A local energy with a node for a well between two plateaus

(a) A particle on the line has H = −d²/dx² + V with V = −(1/4) tanh³x + 12 tanh²x + tanh x (ħ²/2m = 1). E₀ < E₁ < … are its levels. Bound the excited level E₁.
(b) As in (a), with V = −(1/4) tanh³x + 12 tanh²x + 2 tanh x.

Bounds are rounded outwards (lower ones down, upper ones up). Gaps and percentages come from the rounded numbers as printed.

(a) Put t = tanh x ∈ (−1, 1), so that t′ = 1 − t² and V = −t³/4 + 12t² + t, which tends to 45/4 on the left and 51/4 on the right.

Let ξ = P exp(−∫W dx) have one node. States that vanish at ξ's node form a subspace of codimension one, on which Barta's argument works on each side, so E₁ ≥ inf U with U = Hξ/ξ = V + W′ − W² + (2WP′ − P″)/P. W is chosen to cancel the pole, and primes mean d/dx.

Take P = t + 1/15 and W = 2t + 1/5. Then
  2WP′ − P″ = −6t³ − 2t²/5 + 6t + 2/5 = (6 − 6t²)(t + 1/15)
  V + W′ − W² = −t³/4 + 6t² + t/5 + 49/25
  U = −t³/4 + t/5 + 199/25
  U − 197/25 = −t³/4 + t/5 + 2/25 = (1/4)(t + 1/2)²(1 − t) + (t/80 + 7/400) ≥ 0
so E₁ ≥ 197/25 = 7.88.

Upper bound. The eigenvalues of H on any two-dimensional subspace, its Ritz values, lie above E₀ and E₁ in turn. Take φ = e^(−x/4) sech²x and the orthogonal χ = (t + 1/8)φ. Matrix elements are taken as (g, Hh) = ∫(g′h′ + Vgh). Averaging over the normalized φ², (n + 4)⟨tⁿ⁺¹⟩ = n⟨tⁿ⁻¹⟩ − (1/2)⟨tⁿ⟩, so ⟨t⟩ = −1/8, ⟨t²⟩ = 17/80, ⟨t³⟩ = −19/320, ⟨t⁴⟩ = 61/640 and ⟨t⁵⟩ = −73/2048. Then
  (φ, Hφ) = ⟨−t³/4 + 16t² + 2t + 1/16⟩ = 19/1280 + 17/5 − 1/4 + 1/16 = 4131/1280
  (φ, Hχ) = ⟨−t⁴/4 + 575t³/32 + 17t²/4 − 27t/16 − 31/128⟩ = −61/2560 − 2185/2048 + 289/320 + 27/128 − 31/128 = −2241/10240
  (χ, Hχ) = ⟨−t⁵/4 + 335t⁴/16 + 1791t³/256 − 41t²/8 − 61t/64 + 961/1024⟩ = 73/8192 + 4087/2048 − 34029/81920 − 697/640 + 61/512 + 961/1024 = 25521/16384
  ‖χ‖² = ⟨t² + t/4 + 1/64⟩ = 17/80 − 1/32 + 1/64 = 63/320
The Ritz values solve (E − 4131/1280)(E − 42535/5376) = 558009/2293760, so E₀ ≤ 149713/26880 − √((31481/13440)² + 558009/2293760) < 3.1760 and E₁ ≤ 149713/26880 + √((31481/13440)² + 558009/2293760) < 7.9634.

So 7.8800 ≤ E₁ ≤ 7.9634, a gap of 1.7% of the spacing E₁ − E₀ (4.98). Numerically (uncertified) E₁ ≈ 7.96042. On the same scale the lower bound misses it by 1.6%, and the upper by 0.060%.

(b) Put t = tanh x ∈ (−1, 1), so that t′ = 1 − t² and V = −t³/4 + 12t² + 2t, which tends to 41/4 on the left and 55/4 on the right.

Take P = t + 3/20 and W = 2t + 9/20. Then
  2WP′ − P″ = −6t³ − 9t²/10 + 6t + 9/10 = (6 − 6t²)(t + 3/20)
  V + W′ − W² = −t³/4 + 6t² + t/5 + 719/400
  U = −t³/4 + t/5 + 3119/400
  U − 193/25 = −t³/4 + t/5 + 31/400 = (1/4)(t + 1/2)²(1 − t) + (t/80 + 3/200) ≥ 0
so E₁ ≥ 193/25 = 7.72.

Upper bound. Take φ = e^(−x/2) sech²x and the orthogonal χ = (t + 1/4)φ. Averaging over the normalized φ², (n + 4)⟨tⁿ⁺¹⟩ = n⟨tⁿ⁻¹⟩ − ⟨tⁿ⟩, so ⟨t⟩ = −1/4, ⟨t²⟩ = 1/4, ⟨t³⟩ = −1/8, ⟨t⁴⟩ = 1/8 and ⟨t⁵⟩ = −5/64. Then
  (φ, Hφ) = ⟨−t³/4 + 16t² + 4t + 1/4⟩ = 1/32 + 4 − 1 + 1/4 = 105/32
  (φ, Hχ) = ⟨−t⁴/4 + 287t³/16 + 17t²/2 − 3t/4 − 7/16⟩ = −1/32 − 287/128 + 17/8 + 3/16 − 7/16 = −51/128
  (χ, Hχ) = ⟨−t⁵/4 + 167t⁴/8 + 895t³/64 − 5t²/2 − 13t/8 + 49/64⟩ = 5/256 + 167/64 − 895/512 − 5/8 + 13/32 + 49/64 = 731/512
  ‖χ‖² = ⟨t² + t/2 + 1/16⟩ = 1/4 − 1/8 + 1/16 = 3/16
The Ritz values solve (E − 105/32)(E − 731/96) = 867/1024, so E₀ ≤ 523/96 − √((13/6)² + 867/1024) < 3.094 and E₁ ≤ 523/96 + √((13/6)² + 867/1024) < 7.802.

So 7.720 ≤ E₁ ≤ 7.802, a gap of 1.7% of the spacing E₁ − E₀ (4.90). Numerically (uncertified) E₁ ≈ 7.7987. On the same scale the lower bound misses it by 1.6%, and the upper by 0.067%.